Three qubits on a triangle with ZZ coupling, and one mode with transverse coupling

With Pauli matrices X, Y, Z and an untruncated oscillator a, in units of a's quantum,
H = 1.5(Z₁ + Z₂ + Z₃) − 0.5(Z₁Z₂ + Z₁Z₃ + Z₂Z₃) + a†a + 0.8X₂(a + a†).
Bound the ground energy E from below, by sums of squares and by constraints on the ground state's moments.

Bounds are rounded outwards (lower ones down, upper ones up). Gaps and percentages come from the printed numbers, unless stated otherwise.

H is real and commutes with Z₃, Z₁, Z₂(−1)^(a†a) and the relabelling (3 → 1, 1 → 3). A Ritz state with up to 8 quanta gives E ≤ −6.11787165, which is S ≈ 0.118 below the uncoupled level at −6.000. Dropping the square A†A with A = 0.8X₂ + a leaves −0.64 + 1.5(Z₁ + Z₂ + Z₃) − 0.5(Z₁Z₂ + Z₁Z₃ + Z₂Z₃), so E ≥ −6.6400, a gap of 4.4 S.

Any other squares A†A may be dropped too, if what remains acts on the qubits alone. Letting A combine a, a† and qubit operators of the same symmetry gives −6.1228, closing 99% of that gap. Further terms in A, the best pair first, with the runners-up in brackets:
Z₂a and Z₂a†: −6.11830, 99.9% closed (in their place, the pair with Z₁Z₂Z₃a would reach about −6.11830 and that with (Z₁Z₂a + Z₂Z₃a) −6.12278).

Pruned and rounded, such a certificate is H = R + Σ Qᵢⱼvᵢ†vⱼ, with Q positive semidefinite and given by its lower triangle:
v = (X₂, iY₂, Z₁X₂Z₃, iZ₁Y₂Z₃, a, a†),
Q = [1.05; −0.55, 0.62; −0.06, −0.15, 0.41; −0.34, 0.05, −0.21, 0.47; 0.6, −0.18, −0.12, −0.14, 0.9; 0.2, −0.18, 0.12, −0.14, 0, 0.1].
Expanding reproduces H's terms with oscillators, here up to adjoints and relabelling:
X₂a: 0.6 + 0.2 = 0.8
a†a: 0.9 + 0.1 = 1
iY₂a: 0.18 − 0.18 = 0
Z₁X₂Z₃a: −0.12 + 0.12 = 0
iZ₁Y₂Z₃a: 0.14 − 0.14 = 0
What remains is R = −2.65 + 1.5(Z₁ + Z₃) − 0.02Z₂ − 0.5(Z₁Z₂ + Z₂Z₃) − 0.48Z₁Z₃ − 0.98Z₁Z₂Z₃, whose lowest eigenvalue gives E ≥ −6.13. This short version closes 98% of the first gap.

Allowing every A that is linear in the oscillator is the same as minimizing ⟨H⟩ over moments of degree 2 with all ⟨A†A⟩ ≥ 0, and gives −6.11830. An eigenstate also has ⟨[H, O]⟩ = 0, which that optimum violates. Of the most violated cases, these four gain most, with shares from unrounded bounds:
[H, X₂a] = −0.8 − X₂a + 3iY₂a − i(Z₁Y₂a + Y₂Z₃a) has the mean 0.0037. Imposed alone, it closes under 1% of what is left.
[H, Z₁X₂a] = −0.8Z₁ − iY₂a − Z₁X₂a + 3iZ₁Y₂a − iZ₁Y₂Z₃a has the mean −0.0037. Imposed alone, it closes under 1% of what is left.
[H, Z₁X₂Z₃a] = −0.8Z₁Z₃ − i(Z₁Y₂a + Y₂Z₃a) − Z₁X₂Z₃a + 3iZ₁Y₂Z₃a has the mean 0.0037. Imposed alone, it closes under 1% of what is left.
[H, iZ₁Y₂Z₃a] = −0.8Z₁Z₂Z₃ − Z₁X₂a − X₂Z₃a + 3Z₁X₂Z₃a − iZ₁Y₂Z₃a − 1.6(Z₁Z₂Z₃a² + Z₁Z₂Z₃a†a) has the mean 0.0037. Imposed alone, it closes under 1% of what is left.
A ground state has ⟨O†[H, O]⟩ ≥ 0 as well, since O cannot lower its energy. One case limits the fourth moment:
O = a²: ⟨1.6X₂a†²a + 2a†²a²⟩ ≤ 0.

In the table O runs over the products whose commutator fits the degree, and ⟨Oᵢ†[H, Oⱼ]⟩ is a positive matrix.
constraints | moments | lower bound | gap/S | time
degree 2: squares | 23 | −6.11830 | 0.0036 | 20 ms
and [H, O] | 23 | −6.11802 | 0.0013 | 20 ms
and O†[H, O] | 23 | −6.11802 | 0.0013 | 80 ms
degree 4: squares alone | 53 | −6.11830 | 0.0036 | 50 ms
and O†[H, O] for O = a² | 53 | −6.1178741 | 2.1e-5 | 40 ms
and [H, O] | 53 | −6.1178729 | 1.1e-5 | 50 ms
and O†[H, O] | 53 | −6.11787198* | 2.8e-6 | 0.4 s
*Proved, but the solver was too inaccurate to tell whether these constraints give more.
Squares of degree 4 alone gain nothing, as their quartic terms cannot cancel. The solver's residuals are bounded with the ground state's ‖aᵏψ‖ ≤ 0.8ᵏ, which follows from taking those powers for O. Maximizing ⟨H⟩ under the last row's constraints gives E ≤ −6.1178712 with no trial state.

With ⟨H⟩ held below the Ritz bound, the sixth row encloses these moments of the equal mixture of ground states:
moment | first row's optimum (uncertified) | proved
⟨Z₁⟩ | −1.000 | [−1.0000, −0.9999]
⟨Z₂⟩ | −0.957 | [−0.9574, −0.9573]
⟨Z₁Z₂⟩ | 0.957 | [0.9573, 0.9574]
⟨Z₁Z₃⟩ | 1.000 | [0.9999, 1.0000]
⟨X₂a⟩ | −0.166 | [−0.1640, −0.1639]
⟨a²⟩ | 0.133 | [0.1311, 0.1312]
⟨a†a⟩ | 0.039 | [0.0376, 0.0377]